Band bottom of a rectangular array of quantum dots with plane group p2mg

A particle in the infinite continuum has H = −∇²/(4π²) + V. The cell is spanned by perpendicular vectors of lengths 1 and 0.8. With centres in fractional coordinates, V = −1.5 in discs of radius 0.06 centred at (1/4, 0.7) and (3/4, 0.3); V = −0.6 in discs of radius 0.13 centred at (0, 0) and (1/2, 0); and V = 0 elsewhere. Bound its least energy E₀.

Bounds are rounded outwards (lower ones down, upper ones up), and each term in a sum's upper bound is rounded up. Percentage widths come from the printed numbers.

The discs fill f = 2×π×0.06²/0.8 ≈ 0.0282743 and 2×π×0.13²/0.8 ≈ 0.132732 of the cell. So ⟨V⟩ ≈ −0.122051, its variance is σ² ≈ 0.09650, and −1.5 ≤ E₀ ≤ −0.1220. Wave vectors are listed in the reciprocal basis, so exp(2πi G·r) is periodic for integers G = (h, j), and |G|² = h² + 1.5625j². The ground state is periodic, and every wave but the constant has kinetic energy t = |G|² ≥ 1. Temple's bound fails, since 1 − 1.5 doesn't exceed ⟨V⟩. Capping all those t at 1 lowers H to 1 + V minus the projector on the constant. So E is a lower bound if 1 + V − E is positive, with harmonic mean at least 1. At E = −0.5843 that mean is 1/(0.0282743/0.0843 + 0.132732/0.9843 + 0.8389937/1.5843) ≈ 1.00018.

The Fourier coefficients are V(G) = Σ V f F S, where F = 2J₁(x)/x at x = 2π|G| × radius, and S is the mean of exp(−2πi G·r) over the centres. Let w sum |V(G)|² over a set of equivalent G, so that by Parseval the w total σ². Among the first shells, it vanishes for (1, 0) and (3, 0). Off the constant, H ≥ t − 1.5, so by the Schur complement any E below −0.5 with Σ w/(t − 1.5 − E) ≤ ⟨V⟩ − E is a lower bound. Try E = −0.5001, with F and w calculated from unrounded values:

G | count | t | x | F | S | w | w/(t − 0.9999) ≤
(0, 1) | 2 | 1.5625 | 0.47, 1.02 | 0.972, 0.875 | −0.309, 1 | 0.006488 | 0.01154
(1, 1) | 4 | 2.5625 | 0.60, 1.31 | 0.955, 0.801 | 0.951, 0 | 0.005937 | 0.00380
(2, 0) | 2 | 4 | 0.75, 1.63 | 0.931, 0.702 | −1, 1 | 0.000538 | 0.00018
(2, 1) | 4 | 5.5625 | 0.89, 1.93 | 0.904, 0.603 | 0.309, 1 | 0.01432 | 0.00314
(0, 2) | 2 | 6.25 | 0.94, 2.04 | 0.893, 0.562 | −0.809, 1 | 0.000398 | 0.00008
(1, 2) | 4 | 7.25 | 1.02, 2.20 | 0.877, 0.506 | −0.588, 0 | 0.00191 | 0.00031

The remaining 0.0669, or 69% of σ², has t ≥ 10.25 and adds at most 0.00724. The total, 0.02629, is under ⟨V⟩ − E ≥ 0.37804, so E₀ ≥ −0.5001, which beats −0.5843.

Now keep all waves below t = Λ, and write [g] for a function's matrix in them. Schur's bound subtracts ([V²] − [V]²)/(Λ − 1.5 − E) from [V]. Capping the kinetic energy at Λ replaces [V] by [1/(Λ + V − E)]⁻¹ − Λ + E, since a positive g is at least [1/g]⁻¹. Either way, E is a lower bound if t plus that matrix has no eigenvalue below E.

waves | Λ | Ritz (upper) | Schur | capped | width/(⟨V⟩ − E₀) | time
1 | 1 | −0.12 | −0.68 | −0.59 | 3479% | 5 ms
9 | 4 | −0.128 | −0.164 | −0.158 | 222% | 5 ms
23 | 10.25 | −0.1319 | −0.1403 | −0.1398 | 58% | 6 ms
71 | 29 | −0.1350 | −0.1364 | −0.1364 | 10% | 14 ms
199 | 80.6 | −0.13551 | −0.13574 | −0.13573 | 1.6% | 63 ms
603 | 239 | −0.135562 | −0.135605 | −0.135605 | 0.32% | 0.7 s

So −0.135605 ≤ E₀ ≤ −0.135562. The table's percentages take ⟨V⟩ − E₀ as 0.013511. From 71 waves on, the width falls about as Λ^−1.7. The Ritz state has kinetic energy 0.014, and 3.4% and 16% of its weight in the two sets of discs, which fill 2.8% and 13%.

Second-order perturbation theory has Σw/t ≈ 0.00415 + 0.00232 + 0.00013 + 0.00257 + 0.00006 + 0.00026, plus at most 0.00653. Its energy, in [−0.1381, −0.1315], isn't placed on either side of E₀ by these bounds.

At other strengths:

V scaled by | ⟨V⟩ | capped, one wave | E₀ from 199 waves
−1 | 0.1221 | 0.0694 | [0.11010, 0.11026]
0.25 | −0.0305 | −0.0384 | [−0.03133, −0.03131]
1 | −0.1221 | −0.5843 | [−0.13573, −0.13551]
4 | −0.4882 | −5.0343 | [−0.7469, −0.7417]